Making a bootstrap see the offset charge of a Cooper-pair box with Josephson energy −4 cos φ − 0.25 cos 2φ + 0.5 cos 4φ

An island has H = 4(n − g)² + V in units of e²/2C, with V = −4 cos φ − 0.25 cos 2φ + 0.5 cos 4φ and offset charge g = 0.25. The phase has period 2π, and n = −i d/dφ counts Cooper pairs, with no cut-off. Bound the ground energy E₀.

Bounds, including those on ε and the shift, are rounded outwards (lower ones down, upper ones up). Gaps and percentages come from the printed numbers.

The charging energy is 4n² − 2n + 0.25. With u = exp(iφ), n − g has the same commutators as n, so squares alone can't prove more than the ground energy at g = 0. But charges are integers, which makes P = n(n − 1) nonnegative.

The bound that ignores the offset is min ε, where ε is the local energy of any exp F at g = 0. Take
  F = 0.82 cos φ − 0.05 cos 2φ − 0.01 cos 4φ
  ∂F = −0.82 sin φ + 0.1 sin 2φ + 0.04 sin 4φ
  ε = −1.368 − 0.392 cos φ + 0.2788 cos 2φ − 0.1968 cos 3φ − 0.12 cos 4φ − 0.1312 cos 5φ + 0.016 cos 6φ + 0.0032 cos 8φ
A sum of squares proves ε ≥ −1.92, so E₀ ≥ −1.92. With more harmonics,
  F = 0.87 cos φ − 0.07 cos 2φ + 0.01 cos 3φ − 0.01 cos 4φ
  ε = −1.558 − 0.0112 cos φ + 0.017 cos 2φ + 0.012 cos 3φ + 0.0036 cos 4φ − 0.156 cos 5φ + 0.0242 cos 6φ − 0.0048 cos 7φ + 0.0032 cos 8φ
Now ε ≥ −1.74, so E₀ ≥ −1.74. On the charge states −1, 0, 1, 2,
  H = [6.25, −2, −0.125, 0; −2, 0.25, −2, −0.125; −0.125, −2, 2.25, −2; 0, −0.125, −2, 12.25],
and the vector (0.27, 1, 0.6, 0.1) gives E₀ ≤ −1.488.

Level L imposes ⟨O†O⟩ ≥ 0 on products of up to L of V's exponentials, or up to L − 1 and one charge, and ⟨O†PO⟩ ≥ 0 on products of up to L − 1. The duals are checked exactly. The gap is the distance to the best upper bound, relative to the shift E₀(g) − E₀(0) ≈ 0.0567.

L | free moments | lower bound without P | with P | gap | seconds
1 | 12 | −1.640 | −1.640 | 2.4 | 0.02
2 | 35 | −1.56075 | −1.50517 | 0.020 | 0.07
3 | 59 | −1.56069601 | −1.50404135 | 7.9×10⁻⁶ | 0.3

A trial state with |n| ≤ 30 gives E₀ ≤ −1.50404090. At g = 0, the last bound without P and a similar trial state put E₀(0) in [−1.56069601, −1.56069599], so the shift lies in [0.05665464, 0.05665511]. At level 2 the heaviest term with P is about 1.2 O†PO, with O ≈ 1 − 0.2u − 0.3u⁻¹ + 0.1u⁻², rounded to tenths and without any smaller terms.

kept at level 2 (selected cases) | lower bound | part of the full gain
no P | −1.56075 | 0%
only ⟨P⟩ ≥ 0 | −1.56075 | 0%
everything | −1.50517 | 100%

The last optimum without P has ⟨n⟩ = g and ⟨n(n − 1)⟩ = 0.058, so ⟨P⟩ ≥ 0 by itself doesn't exclude it.

As the offset varies:

g | E₀, from level 2 and a trial state
0.1 | [−1.55117, −1.55019]
0.2 | [−1.5232, −1.5220]
0.3 | [−1.4868, −1.4856]
0.4 | [−1.45521, −1.45488]
0.5 | [−1.442833, −1.442784]